Charge transfer with five strictly correlated electrons on 10 sites of a square lattice

A finite lattice model has five electrons, at most one per site. The sites are A (1,0), B (2,0), C (0,1), D (1,1), E (6,0), F (7,0), G (5,1), H (6,1), J (7,1), K (7,2):

    A B       E F
  C D       G H J
                K

The Coulomb pair energy 60/r is rounded to w = 60, 42, 30, 27, 19, 15, 15, 12, 12, 11, 10, 10, 9, 9, 8 at squared distances r² = 1, 2, 4, 5, 10, 16, 17, 25, 26, 29, 36, 37, 40, 49, 50. For 0 ≤ x ≤ 0.9 the mean occupations are ρ = A 0.2, B 0.1 + x, C 0.1, D x, E 0.7, F 1 − x, G 0.5, H 0.6, J 1 − x, K 0.8. A plan is a mixture of configurations (lists of occupied sites) with these means, and V(x) is the least mean repulsion of any plan.

The pair energies are
   B  C  D  E  F  G  H  J  K
A 60 42 60 12 10 15 12 10  9
B    27 42 15 12 19 15 12 11
C       60 10  8 12 10  9  8
D          12 10 15 12 10 10
E             60 42 60 42 27
F                27 42 60 30
G                   60 30 27
H                      60 42
J                         60

Lower bounds. For a potential u on the sites, let c be the least of repulsion minus summed u over the 252 configurations. Averaging over a plan gives V(x) ≥ c + Σ u_i ρ_i(x), a line of slope u_B + u_D − u_F − u_J. Each u below is optimal at the stated x, and a configuration that attains c is in brackets.
1. At x = 0, u = (7, 16, 0, 7, 155, 156, 110, 188, 186, 122) has c = 368 − 692 = −324 (AEFHJ) and Σuρ = 718.9 − 319x, so V ≥ 394.9 − 319x.
2. At x = 0.9, u = (54, 45, 0, 37, 27, 7, 34, 60, 25, 6) has c = 236 − 165 = 71 (ABCHK) and Σuρ = 124 + 50x, so V ≥ 195 + 50x.
3. Lines 1 and 2 cross at x ≈ 0.54, where u = (20, 31, 0, 21, 109, 89, 80, 124, 104, 70) has c = 259 − 368 = −109 (AEFGK) and Σuρ = 446.8 − 141x, so V ≥ 337.8 − 141x.
4. Lines 1 and 3 cross at x ≈ 0.32, where u = (7, 17, 0, 8, 118, 122, 80, 136, 148, 89) has c = 304 − 472 = −168 (AEFHK) and Σuρ = 548.5 − 245x, so V ≥ 380.5 − 245x.
5. Lines 2 and 3 cross at x ≈ 0.75, where u = (39, 33, 0, 22, 57, 37, 64, 90, 70, 51) has c = 237 − 244 = −7 (ABEGK) and Σuρ = 284.8 − 52x, so V ≥ 277.8 − 52x.
6. Lines 1 and 4 cross at x ≈ 0.19, where u = (7, 17, 0, 8, 138, 138, 96, 156, 168, 105) has c = 304 − 544 = −240 (AEFHK) and Σuρ = 631.3 − 281x, so V ≥ 391.3 − 281x.
7. Lines 3 and 4 cross at x ≈ 0.41, where u = (19, 30, 0, 20, 109, 104, 80, 126, 121, 71) has c = 274 − 400 = −126 (AEGJK) and Σuρ = 480.5 − 175x, so V ≥ 354.5 − 175x.
8. Lines 3 and 5 cross at x ≈ 0.67, where u = (20, 31, 0, 21, 92, 72, 80, 107, 87, 67) has c = 259 − 331 = −72 (AEFGK) and Σuρ = 388.3 − 107x, so V ≥ 316.3 − 107x.
9. Lines 2 and 5 cross at x ≈ 0.81, where u = (42, 33, 0, 25, 27, 7, 34, 60, 25, 6) has c = 236 − 141 = 95 (ABCHK) and Σuρ = 120.4 + 26x, so V ≥ 215.4 + 26x.
10. Lines 1 and 6 cross at x ≈ 0.09, where u = (7, 16, 0, 7, 153, 154, 110, 186, 184, 120) has c = 368 − 684 = −316 (AEFHJ) and Σuρ = 710.7 − 315x, so V ≥ 394.7 − 315x.
11. Lines 4 and 7 cross at x ≈ 0.37, where u = (19, 29, 0, 20, 110, 114, 80, 136, 140, 89) has c = 304 − 468 = −164 (AEFHK) and Σuρ = 530.5 − 205x, so V ≥ 366.5 − 205x.
12. Lines 3 and 7 cross at x ≈ 0.49, where u = (20, 31, 0, 21, 109, 103, 80, 124, 118, 70) has c = 259 − 382 = −123 (AEFGK) and Σuρ = 474.8 − 169x, so V ≥ 351.8 − 169x.
13. Lines 3 and 8 cross at x ≈ 0.63, where u = (20, 31, 0, 21, 106, 86, 80, 121, 101, 67) has c = 259 − 359 = −100 (AEFGK) and Σuρ = 434.5 − 135x, so V ≥ 334.5 − 135x.
14. Lines 7 and 12 cross at x = 0.45, where u = (20, 31, 0, 21, 109, 104, 80, 125, 120, 71) has c = 274 − 400 = −126 (AEGJK) and Σuρ = 479.2 − 172x, so V ≥ 353.2 − 172x.

Upper bounds. At both ends, and wherever the highest line changes, a plan attains it:
x = 0: 0.4 EFGJK + 0.1 AEFHJ + 0.1 AFHJK + 0.1 BFHJK + 0.1 CEFHJ + 0.1 EFHJK + 0.1 FGHJK costs 0.4·405 + 0.1·368 + 0.1·335 + 0.1·344 + 0.1·361 + 0.1·483 + 0.1·438 = 394.9.
Lines 1 and 10, x = 0.2/4 = 0.05: 0.4 EFGJK + 0.15 BFHJK + 0.1 AEFHJ + 0.1 FGHJK + 0.05 AEHJK + 0.05 AFHJK + 0.05 CEFHJ + 0.05 CEFHK + 0.05 DEFHJ costs 0.4·405 + 0.15·344 + 0.1·368 + 0.1·438 + 0.05·334 + 0.05·335 + 0.05·361 + 0.05·297 + 0.05·368 = 378.95.
Lines 10 and 6, x = 3.4/34 = 0.1: 0.4 EFGJK + 0.2 BFHJK + 0.1 AEFHK + 0.1 AEHJK + 0.1 CFGHJ + 0.1 DEFHJ costs 0.4·405 + 0.2·344 + 0.1·304 + 0.1·334 + 0.1·318 + 0.1·368 = 363.2.
Lines 6 and 4, x = 10.8/36 = 0.3: 0.2 BEFHK + 0.2 BFHJK + 0.1 AEFHK + 0.1 AEGJK + 0.1 CEGJK + 0.1 DEFGJ + 0.1 DEGJK + 0.1 DFGHJ costs 0.2·314 + 0.2·344 + 0.1·304 + 0.1·274 + 0.1·267 + 0.1·308 + 0.1·275 + 0.1·326 = 307.
Lines 4 and 11, x = 14/40 = 0.35: 0.3 BEFHK + 0.25 DEGJK + 0.1 AEGJK + 0.1 BCFHJ + 0.1 DFGHJ + 0.05 AEFHK + 0.05 AFGJK + 0.05 BFHJK costs 0.3·314 + 0.25·275 + 0.1·274 + 0.1·255 + 0.1·326 + 0.05·304 + 0.05·278 + 0.05·344 = 294.75.
Lines 11 and 7, x = 12/30 = 0.4: 0.3 BEFHK + 0.3 DEGJK + 0.1 AEGJK + 0.1 AFGHK + 0.1 BCFHJ + 0.1 BDFHJ costs 0.3·314 + 0.3·275 + 0.1·274 + 0.1·274 + 0.1·255 + 0.1·275 = 284.5.
Lines 7 and 14, x = 1.3/3 = 13/30: 7/30 BEFHK + 7/30 DEGJK + 0.1 AEGJK + 0.1 AFGHK + 0.1 BCFHK + 0.1 BDFHJ + 1/15 BDEHJ + 1/30 BEGJK + 1/30 DEFGJ costs (7/30)·314 + (7/30)·275 + 0.1·274 + 0.1·274 + 0.1·205 + 0.1·275 + (1/15)·280 + (1/30)·285 + (1/30)·308 = 836/3.
Lines 14 and 12, x = 1.4/3 = 7/15: 1/6 BEFHK + 1/6 DEGJK + 2/15 BDEHJ + 0.1 AEGJK + 0.1 AFGHK + 0.1 BCFHK + 0.1 BDFHK + 1/15 BEGJK + 1/15 DEFGJ costs (1/6)·314 + (1/6)·275 + (2/15)·280 + 0.1·274 + 0.1·274 + 0.1·205 + 0.1·226 + (1/15)·285 + (1/15)·308 = 4094/15.
Lines 12 and 3, x = 14/28 = 0.5: 0.2 BDEHJ + 0.2 DEGJK + 0.1 AEGJK + 0.1 AFGHK + 0.1 BCFHK + 0.1 BDFHK + 0.1 BEFGK + 0.1 BEFHK costs 0.2·280 + 0.2·275 + 0.1·274 + 0.1·274 + 0.1·205 + 0.1·226 + 0.1·270 + 0.1·314 = 267.3.
Lines 3 and 13, x = 3.3/6 = 0.55: 0.2 BDEHJ + 0.2 BDFHK + 0.15 BEFGK + 0.15 DEGJK + 0.1 AEGJK + 0.1 AFGHK + 0.1 BCEHK costs 0.2·280 + 0.2·226 + 0.15·270 + 0.15·275 + 0.1·274 + 0.1·274 + 0.1·225 = 260.25.
Lines 13 and 8, x = 18.2/28 = 0.65: 0.2 BDEGJ + 0.2 BDEHK + 0.2 BDFHK + 0.1 AEGJK + 0.1 AFGHK + 0.1 BCEHK + 0.05 BEFGK + 0.05 DEGJK costs 0.2·239 + 0.2·246 + 0.2·226 + 0.1·274 + 0.1·274 + 0.1·225 + 0.05·270 + 0.05·275 = 246.75.
Lines 8 and 5, x = 38.5/55 = 0.7: 0.3 BDEHK + 0.2 BDEGJ + 0.2 BDFHK + 0.1 AEGJK + 0.1 AFGHK + 0.1 BCEGK costs 0.3·246 + 0.2·239 + 0.2·226 + 0.1·274 + 0.1·274 + 0.1·198 = 241.4.
Lines 5 and 9, x = 62.4/78 = 0.8: 0.3 BDEHK + 0.2 BDEGJ + 0.2 BDFHK + 0.1 ABGHK + 0.1 ACEGK + 0.1 BDEGK costs 0.3·246 + 0.2·239 + 0.2·226 + 0.1·270 + 0.1·204 + 0.1·220 = 236.2.
Lines 9 and 2, x = 20.4/24 = 0.85: 0.3 BDEHK + 0.2 BDEGK + 0.15 BDEGJ + 0.1 ABCHK + 0.1 BDFHK + 0.05 ABGHK + 0.05 ADEGK + 0.05 BDFGH costs 0.3·246 + 0.2·220 + 0.15·239 + 0.1·236 + 0.1·226 + 0.05·270 + 0.05·229 + 0.05·254 = 237.5.
x = 0.9: 0.3 BDEGK + 0.3 BDEHK + 0.1 ABCHK + 0.1 ABDHK + 0.1 BDEGJ + 0.1 BDFGH costs 0.3·220 + 0.3·246 + 0.1·236 + 0.1·273 + 0.1·239 + 0.1·254 = 240.
Mixing neighbouring plans attains it in between, so V is exact throughout. Its greatest sag below its end-to-end chord is 41.65, and relative to that the largest gap was 94% with 2 lines, 22% with 3, 16% with 4, 9.1% with 5, 6.6% with 6, 3.4% with 7, 2.2% with 8, 2.1% with 9 or 10, 1.2% with 11 or 12 and 0.12% with 13.

At a kink two potentials are optimal, so their difference stops a combination of counts n from fluctuating:
x | slope | in every optimal plan
0.05 | −319 → −315 | n(ABCDG) = 1
0.1 | −315 → −281 | 17n(BD) + 16n(AC) + 2n(G) + n(EK) − 14n(H) = 4, and also n(BEGH) = 2
0.3 | −281 → −245 | 5n(EHJ) + 4n(FGK) = 18
0.35 | −245 → −205 | 3n(ABD) − 2n(EFJ) = −1
0.4 | −205 → −175 | n(B) − n(E) − 10n(FH) − 18n(K) − 19n(J) = −38, and also n(BG) = 1
13/30 | −175 → −172 | n(ABD) − n(HJ) = 0
7/15 | −172 → −169 | 2n(J) + n(FHK) = 3
0.5 | −169 → −141 | n(FJ) = 1
0.55 | −141 → −135 | n(ABCDG) = 2
0.65 | −135 → −107 | n(EFHJ) = 2
0.7 | −107 → −52 | 54n(A) + 37n(B) + 36n(D) + 35n(C) + 19n(GK) + 18n(HJ) = 110, and also n(AB) = 1
0.8 | −52 → 26 | 11n(AD) + 10n(BC) − 5n(JK) = 16, and also n(AD) = 1
0.85 | 26 → 50 | n(ABD) = 2
For any bias b between −52 and 26, V(x) − bx is least at x = 0.8.